Excited levels of the logarithmic potential for bottom–charm mesons, bounded by tangent power laws

In the continuum in three dimensions, H = −0.4∇² + V(r), in GeV and GeV⁻¹, for a reduced mass of 1.25, with V(r) = 0.75 ln r. A level (n,ℓ) has n radial nodes and angular momentum ℓ. Bound (0,5), (1,4), (2,2), (3,1), (0,6), (1,5), (2,8), (0,12) and (0,20), with errors relative to each level's kinetic energy.

Bounds are rounded outwards (lower ones down, upper ones up). Errors and gaps come from the printed numbers.

Here V′ = 0.75/r is positive, and V″ = −0.75/r². If V is a convex function of h(r), each tangent c + a h lies below V and bounds every level from below, by min–max. Concavity gives upper bounds. Any contact radius t is valid. The tables round the best t, and give the tangent's a and c, the level in the potential a h, and the bound that results. Errors are measured from the middle of the node count's intervals, in the last table.

For h = −1/r, rV″ + 2V′ = 0.75/r is positive, so V is convex in h. Then a = 0.75t and c = 0.75(1 + ln(t)). The Coulomb levels give E ≥ c − 0.625a²/N², with N = n + ℓ + 1. This is best where t³V′ = 0.75t² equals 0.8N².
level | N | t | a | c | level of a h | lower | error
(0,5) | 6 | 6.2 | 4.650 | 2.1184 | −0.3754 | 1.743 | 6.9%
(1,4) | 6 | 6.2 | 4.650 | 2.1184 | −0.3754 | 1.743 | 21%
(2,2) | 5 | 5.2 | 3.900 | 1.9865 | −0.3803 | 1.606 | 41%
(3,1) | 5 | 5.2 | 3.900 | 1.9865 | −0.3803 | 1.606 | 58%
(0,6) | 7 | 7.2 | 5.400 | 2.2306 | −0.3719 | 1.858 | 6.1%
(1,5) | 7 | 7.2 | 5.400 | 2.2306 | −0.3719 | 1.858 | 18%
(2,8) | 11 | 11.4 | 8.550 | 2.5752 | −0.3776 | 2.197 | 19%
(0,12) | 13 | 13.4 | 10.05 | 2.6964 | −0.3735 | 2.322 | 3.4%
(0,20) | 21 | 22 | 16.500 | 3.06828 | −0.38584 | 2.6824 | 2.0%

For h = r², rV″ − V′ = −1.5/r is negative, so V is concave in h. Then a = 0.375/t² and c = 0.75 ln(t) − 0.375. The oscillator gives E ≤ c + M√(0.4a), with M = 4n + 2ℓ + 3. This is best where t³V′ = 0.75t² equals 0.2M².
level | M | t | a | c | level of a h | upper | error
(0,5) | 13 | 6.7 | 0.008354 | 1.0516 | 0.7515 | 1.804 | 9.4%
(1,4) | 15 | 7.7 | 0.006325 | 1.1559 | 0.7545 | 1.911 | 24%
(2,2) | 15 | 7.7 | 0.006325 | 1.1559 | 0.7545 | 1.911 | 40%
(3,1) | 17 | 8.8 | 0.004842 | 1.2561 | 0.7482 | 2.005 | 48%
(0,6) | 15 | 7.7 | 0.006325 | 1.1559 | 0.7545 | 1.911 | 8.1%
(1,5) | 17 | 8.8 | 0.004842 | 1.2561 | 0.7482 | 2.005 | 21%
(2,8) | 27 | 13.9 | 0.001941 | 1.5989 | 0.7523 | 2.352 | 22%
(0,12) | 27 | 13.9 | 0.001941 | 1.5989 | 0.7523 | 2.352 | 4.6%
(0,20) | 43 | 22 | 0.0007748 | 1.9433 | 0.7570 | 2.701 | 2.9%

For h = −1/√r, rV″ + 3V′/2 = 0.375/r is positive, so V is convex in h. Then a = 1.5√t and c = 0.75(2 + ln(t)). By scaling, E ≥ c + 0.4ε(2.5a)^(4/3), where ε is a node-count bound for −∇² − 1/√r.
level | ε | t | a | c | level of a h | lower | error
(0,5) | −0.14131 | 6.3 | 3.7650 | 2.8804 | −1.1233 | 1.757 | 3.1%
(1,4) | −0.13769 | 6.6 | 3.8536 | 2.9153 | −1.1290 | 1.786 | 9.2%
(2,2) | −0.1492 | 5.8 | 3.61248 | 2.81839 | −1.12242 | 1.695 | 18%
(3,1) | −0.14402 | 6.1 | 3.7047 | 2.8562 | −1.1205 | 1.735 | 24%
(0,6) | −0.12774 | 7.3 | 4.0528 | 2.9909 | −1.1202 | 1.870 | 2.9%
(1,5) | −0.12494 | 7.6 | 4.1352 | 3.0211 | −1.1255 | 1.895 | 8.0%
(2,8) | −0.09224 | 12 | 5.19615 | 3.36368 | −1.12670 | 2.236 | 8.6%
(0,12) | −0.084965 | 13.5 | 5.511352 | 3.45202 | −1.12262 | 2.3294 | 1.4%
(0,20) | −0.061851 | 22 | 7.03562 | 3.81828 | −1.13170 | 2.6865 | 0.93%

For h = √r, rV″ + V′/2 = −0.375/r is negative, so V is concave in h. Then a = 1.5/√t and c = 0.75(ln(t) − 2). By scaling, E ≤ c + 0.4ε(2.5a)^(4/5), where ε is a node-count bound for −∇² + √r.
level | ε | t | a | c | level of a h | upper | error
(0,5) | 3.4425 | 6.5 | 0.58835 | −0.0961 | 1.8750 | 1.779 | 2.7%
(1,4) | 3.5728 | 7.1 | 0.56294 | −0.0299 | 1.8784 | 1.849 | 7.6%
(2,2) | 3.5025 | 6.8 | 0.57522 | −0.0623 | 1.8735 | 1.812 | 14%
(3,1) | 3.6474 | 7.5 | 0.54772 | 0.0112 | 1.8760 | 1.888 | 17%
(0,6) | 3.6516 | 7.5 | 0.547723 | 0.01118 | 1.87821 | 1.8894 | 2.3%
(1,5) | 3.7705 | 8.2 | 0.52382 | 0.0781 | 1.8714 | 1.950 | 6.7%
(2,8) | 4.5308 | 12.9 | 0.417635 | 0.4179 | 1.8760 | 2.294 | 6.9%
(0,12) | 4.6426 | 13.7 | 0.405257 | 0.46305 | 1.87654 | 2.3396 | 1.3%
(0,20) | 5.6054 | 22 | 0.319801 | 0.81828 | 1.87466 | 2.6930 | 0.81%

A validated node count gives the true levels. They are shown with the gap between the best bounds above and the uncertified kinetic energy and mean radius:
level | E between | envelope gap | ⟨T⟩ | ⟨r⟩
(0,5) | 1.7687 and 1.7688 | 5.9% | 0.375 | 6.59
(1,4) | 1.8204 and 1.8205 | 17% | 0.375 | 7.38
(2,2) | 1.7611 and 1.7612 | 31% | 0.375 | 7.14
(3,1) | 1.8234 and 1.8235 | 41% | 0.375 | 7.93
(0,6) | 1.88070 and 1.88071 | 5.2% | 0.375 | 7.63
(1,5) | 1.9250 and 1.9251 | 15% | 0.375 | 8.42
(2,8) | 2.2681 and 2.2682 | 15% | 0.375 | 13.3
(0,12) | 2.33482 and 2.33483 | 2.7% | 0.375 | 13.8
(0,20) | 2.68997 and 2.68998 | 1.7% | 0.375 | 22.1

Of the eight steps between these levels in order of energy, the envelopes prove (0,5) < (1,4), (0,6) < (1,5), (1,5) < (2,8), (2,8) < (0,12) and (0,12) < (0,20). Convexity in −1/r itself (Baumgartner–Grosse–Martin) puts (1,4) above (0,5), (3,1) above (2,2) and (1,5) above (0,6), in fact by 0.052, 0.062 and 0.044. Concavity in r² puts (2,2) below (1,4) and (1,4) below (0,6), in fact by 0.059 and 0.060.